A ladder of bounds on the lowest ¹A₁, ³A₁ and ³B₂ levels of BeH₃⁵⁺ (T shape, R = 1.25 bohr)

Two electrons move in the continuum around fixed nuclei: H(1), H(2) and H(3) are each a distance R from Be, with H(1) and H(2) opposite and H(3) at right angles to them, where R = 1.25. In atomic units Ĥ = h₁ + h₂ + 1/r₁₂, with h = −∇²/2 − 4/r_Be − 1/r_H(1) − 1/r_H(2) − 1/r_H(3). Energies omit the nuclear repulsion, 3·4/1.25 + 2·1/1.768 + 1/2.5 ≈ 11.131. The point group is C2v, with Be at (0, 0, −0.18), H(1) at (0, 1.25, −0.18), H(2) at (0, −1.25, −0.18) and H(3) at (0, 0, 1.07). In each of the sectors ¹A₁ (totally symmetric), ³A₁ and ³B₂ (transforming like y), the levels are E₀ ≤ E₁ ≤ …, with each multiplet counted once. Enclose E₀.

Bounds are rounded outwards (lower ones and ρ down, upper ones up). Percentage gaps come from the printed numbers.

The simplest bound unites the centres. With the hydrogen-like g_A = −∇²/2 − 7/r_A, h = (4/7)g_Be + (1/7)g_H(1) + (1/7)g_H(2) + (1/7)g_H(3), so dropping the repulsion and filling each g's shells gives at least −49 for singlets (1s²) and −30.625 for triplets (1s 2s). The states of h below −1.16 are counted by the eigenvalues above 1 of its Birman–Schwinger kernel. Expanding that in 2024 Sturmians, with a bound on the rest, shows that eigenvalue number 31 is at most 0.953, so there are only 30: 13×a₁ + 7×b₂ + 7×b₁ + 3×a₂. Gaussian orbitals |i⟩ approximate those, and 3×b₂ + 6×a₁ + 3×b₁ + a₂ more allow for correlation. Bounds on their residuals prove h ≥ Σ eᵢ|i⟩⟨i| − 1.16(1 − P), where P projects on all 43. These are the main ones used below, with their radius about the centre of charge, their mean inverse distance from each kind of centre (which shows where they sit) and their e:

orbital | √⟨r²⟩ | ⟨1/r_Be⟩ | ⟨1/r_H(1)⟩ | ⟨1/r_H(3)⟩ | e
1a₁ | 0.465 | 4.00 | 0.80 | 0.81 | −10.408
2a₁ | 1.15 | 1.15 | 0.69 | 1.40 | −4.563
1b₂ | 1.18 | 1.09 | 1.02 | 0.68 | −4.559
3a₁ | 1.38 | 1.12 | 0.86 | 0.57 | −3.994
4a₁ | 1.6 | 0.77 | 0.78 | 0.79 | −2.896
2b₂ | 1.8 | 0.66 | 0.62 | 0.68 | −2.547
5a₁ | 1.8 | 0.70 | 0.55 | 0.72 | −2.435
3b₂ | 2.3 | 0.68 | 0.61 | 0.47 | −2.298
4b₂ | 2.5 | 0.49 | 0.58 | 0.46 | −1.677

¹A₁ has 19·20/2 (a₁⊗a₁) + 10·11/2 (b₂⊗b₂) + 10·11/2 (b₁⊗b₁) + 4·5/2 (a₂⊗a₂) = 310 configurations. ³A₁ has 19·18/2 (a₁⊗a₁) + 10·9/2 (b₂⊗b₂) + 10·9/2 (b₁⊗b₁) + 4·3/2 (a₂⊗a₂) = 267 configurations. ³B₂ has 19·10 (a₁⊗b₂) + 10·4 (b₁⊗a₂) = 230 configurations. Without repulsion a configuration has its bare energy, the sum of its e. A state with an electron outside P is only known to lie above −10.408 − 1.16 = −11.568, a ceiling on every bound from these orbitals. Bazley's projection restores part of the repulsion: by Cauchy–Schwarz, 1/r₁₂ is at least the operator that is (Q r₁₂ Q)⁻¹ on a set Q of configurations and 0 elsewhere, so that replacement lowers every level.

Alone in Q, a configuration is lifted by 1/⟨r₁₂⟩, which is less than its true ⟨1/r₁₂⟩, while the others stay at their bare energies. The lowest few are:

sector | configuration | bare | ⟨r₁₂⟩ | bare + 1/⟨r₁₂⟩ | ⟨1/r₁₂⟩
¹A₁ | (1a₁)² | −10.408 − 10.408 = −20.816 | 0.5475 | −18.99 | 2.50
¹A₁ | 1a₁ 2a₁ | −10.408 − 4.563 = −14.971 | 1.188 | −14.13 | 1.14
¹A₁ | 1a₁ 3a₁ | −10.408 − 3.994 = −14.402 | 1.273 | −13.62 | 1.08
¹A₁ | 1a₁ 4a₁ | −10.408 − 2.896 = −13.304 | 1.571 | −12.67 | 0.777
³A₁ | 1a₁ 2a₁ | −10.408 − 4.563 = −14.971 | 1.252 | −14.17 | 0.932
³A₁ | 1a₁ 3a₁ | −10.408 − 3.994 = −14.402 | 1.317 | −13.64 | 0.889
³A₁ | 1a₁ 4a₁ | −10.408 − 2.896 = −13.304 | 1.582 | −12.67 | 0.738
³A₁ | 1a₁ 5a₁ | −10.408 − 2.435 = −12.843 | 1.798 | −12.29 | 0.663
³B₂ | 1a₁ 1b₂ | −10.408 − 4.559 = −14.967 | 1.205 | −14.14 | 0.977
³B₂ | 1a₁ 2b₂ | −10.408 − 2.547 = −12.955 | 1.780 | −12.39 | 0.651
³B₂ | 1a₁ 3b₂ | −10.408 − 2.298 = −12.706 | 2.132 | −12.24 | 0.616
³B₂ | 1a₁ 4b₂ | −10.408 − 1.677 = −12.085 | 2.387 | −11.67 | 0.484

With Q made of all configurations of the lowest orbitals (29 s in all), each sector's first two levels are bounded as follows:

orbitals | size of Q in ¹A₁ | E₀ ≥ | E₁ ≥ | size of Q in ³A₁ | E₀ ≥ | E₁ ≥ | size of Q in ³B₂ | E₀ ≥ | E₁ ≥
1 | 1 | −18.990 | −14.971 | 0 | −14.971 | −14.402 | 0 | −14.967 | −12.955
2 | 3 | −18.956 | −14.402 | 1 | −14.402 | −14.173 | 0 | −14.967 | −12.955
3 | 4 | −18.953 | −14.402 | 1 | −14.402 | −14.173 | 2 | −14.134 | −12.955
4 | 7 | −18.916 | −14.098 | 3 | −14.170 | −13.635 | 3 | −14.128 | −12.955
6 | 12 | −18.911 | −14.094 | 6 | −14.167 | −13.633 | 4 | −14.127 | −12.955
9 | 20 | −18.908 | −14.084 | 11 | −14.160 | −13.632 | 11 | −14.125 | −12.706
13 | 34 | −18.896 | −14.055 | 21 | −14.141 | −13.628 | 21 | −14.094 | −12.390
30 | 153 | −18.873 | −14.041 | 123 | −14.131 | −13.598 | 112 | −14.084 | −12.372
36 | 211 | −18.864 | −14.034 | 175 | −14.126 | −13.593 | 167 | −14.080 | −12.353
43 | 310 | −18.666 | −13.961 | 267 | −14.091 | −13.557 | 230 | −14.044 | −12.348

For a normalized ψ of K symmetrized correlated Gaussians, λ = ⟨Ĥ⟩ is an upper bound and r = (Ĥ − λ)ψ is the residual. If λ < ρ ≤ E₁, then (Ĥ − E₀)(Ĥ − ρ) ≥ 0, which gives Temple's E₀ ≥ λ − ‖r‖²/(ρ − λ). Even with half its kinetic energy, h is certified to stay above −19.8. So with T the electrons' kinetic energy and any s > 0, Ĥ + c ≥ (T + s)/2 for c = 39.6 + s/2. Dividing the product by Ĥ + c discounts the residual's short wavelengths, and gives the weighted bound E₀ ≥ λ − μ(ρ + c)/(ρ − λ) for a certified μ ≥ 2⟨r|(T + s)⁻¹|r⟩. Both norms are rounded up far enough to cover the rounding of λ.

¹A₁ has ρ = −13.961, s = 10 and c = 44.6:

K | λ | ‖r‖² | μ | Temple's bound | weighted bound | seconds
2 | −18.128 | 119 | 0.712 | −46.7 | −23.364 | 0.07
4 | −18.388 | 74.8 | 0.178 | −35.3 | −19.620 | 0.1
8 | −18.456 | 39.4 | 0.0283 | −27.23 | −18.649 | 0.3
16 | −18.4666 | 18.5 | 0.00497 | −22.58 | −18.5004 | 0.6
32 | −18.46852 | 8.80 | 0.000694 | −20.43 | −18.47324 | 1.6
64 | −18.468804 | 2.60 | 5.15×10⁻⁵ | −19.046 | −18.469155 | 5.3
128 | −18.4688232 | 1.24 | 4.51×10⁻⁶ | −18.744 | −18.4688539 | 18

In the last row ρ − λ = 4.5078232, so the weighted bound subtracts 4.51×10⁻⁶·30.639/4.5078232 ≤ 0.0000307.

³A₁ has ρ = −13.557, s = 10 and c = 44.6:

K | λ | ‖r‖² | μ | Temple's bound | weighted bound | seconds
4 | −13.892 | 55.8 | 0.208 | −180.5 | −33.167 | 0.2
8 | −14.011 | 39.9 | 0.0868 | −101.9 | −19.947 | 0.4
16 | −14.062 | 23.6 | 0.0270 | −60.8 | −15.722 | 0.9
32 | −14.074 | 10.2 | 0.00516 | −33.9 | −14.384 | 2.2
64 | −14.0762 | 4.68 | 0.000568 | −23.10 | −14.1102 | 5.9
128 | −14.07646 | 2.36 | 8.58×10⁻⁵ | −18.62 | −14.08159 | 17
256 | −14.076488 | 1.06 | 1.26×10⁻⁵ | −16.12 | −14.077241 | 63

In the last row ρ − λ = 0.519488, so the weighted bound subtracts 1.26×10⁻⁵·31.043/0.519488 ≤ 0.000753.

³B₂ has ρ = −12.348, s = 10 and c = 44.6:

K | λ | ‖r‖² | μ | Temple's bound | weighted bound | seconds
4 | −13.922 | 51.0 | 0.180 | −46.4 | −17.611 | 0.1
8 | −14.006 | 25.4 | 0.0397 | −29.4 | −14.779 | 0.3
16 | −14.024 | 14.1 | 0.00981 | −22.44 | −14.213 | 0.7
32 | −14.0285 | 7.10 | 0.00156 | −18.26 | −14.0585 | 1.8
64 | −14.02913 | 2.24 | 0.000172 | −15.37 | −14.03243 | 5.0
128 | −14.029196 | 1.16 | 2.20×10⁻⁵ | −14.720 | −14.029619 | 17
256 | −14.0292036 | 0.946 | 4.27×10⁻⁶ | −14.592 | −14.0292856 | 65

In the last row ρ − λ = 1.6812036, so the weighted bound subtracts 4.27×10⁻⁶·32.252/1.6812036 ≤ 0.0000820.

Here are the lower bounds together. In brackets is each one's gap to the best upper bound, relative to the ionization energy (the ion's ground energy, from a separate trial function, less this level's upper bound: −10.405 + 18.468 = 8.063 for ¹A₁, −10.405 + 14.076 = 3.671 for ³A₁, −10.405 + 14.029 = 3.624 for ³B₂).

method | ¹A₁ | ³A₁ | ³B₂
united centres | −49 (379%) | −30.625 (451%) | −30.625 (458%)
bare | −20.816 (29%) | −14.971 (24%) | −14.967 (26%)
Bazley, one configuration | −18.990 (6.5%) | −14.402 (8.9%) | −14.137 (3.0%)
Bazley, 43 orbitals | −18.666 (2.4%) | −14.091 (0.40%) | −14.044 (0.41%)
Temple | −18.744 (3.4%) | −16.12 (56%) | −14.592 (16%)
weighted | −18.4688539 (0.00038%) | −14.077241 (0.021%) | −14.0292856 (0.0023%)
E₀ ∈ | [−18.4688539, −18.4688232] | [−14.077241, −14.076488] | [−14.0292856, −14.0292036]

³A₁ − ¹A₁ is in [4.3915822, 4.3923659], and the first row whose bound on ³A₁ proves that order is "bare". ³B₂ − ¹A₁ is in [4.4395376, 4.4396503], and the first row whose bound on ³B₂ proves that order is "bare". Adding at least 11.131 for the centres puts ¹A₁ above −7.338, at least 6.259 above separated ground-state Be²⁺ + H⁺ + H⁺ + H⁺ (at most −(4 − 5/16)² ≤ −13.597, by a screened 1s² trial function). Adding at least 11.131 for the centres puts ³A₁ above −2.947, at least 5.553 above separated ground-state Be³⁺ + H + H⁺ + H⁺ (−8 − 1/2 = −8.5). The lowest triplet is ³A₁, as the same methods give ³B₂ ≥ −14.0292856, ³B₁ ≥ −13.456 and ³A₂ ≥ −12.248. The last trial functions have these means, which are not bounds (Σ runs over the electrons, and equivalent centres are averaged):

state | kinetic energy | r₁₂ | 1/r₁₂ | Σ1/r_Be | Σ1/r_H(1) | Σ1/r_H(3)
¹A₁ | 13.631 | 0.620 | 2.187 | 7.364 | 1.605 | 1.622
³A₁ | 10.279 | 1.36 | 0.849 | 5.020 | 1.479 | 2.168
³B₂ | 9.930 | 1.31 | 0.892 | 4.938 | 1.818 | 1.463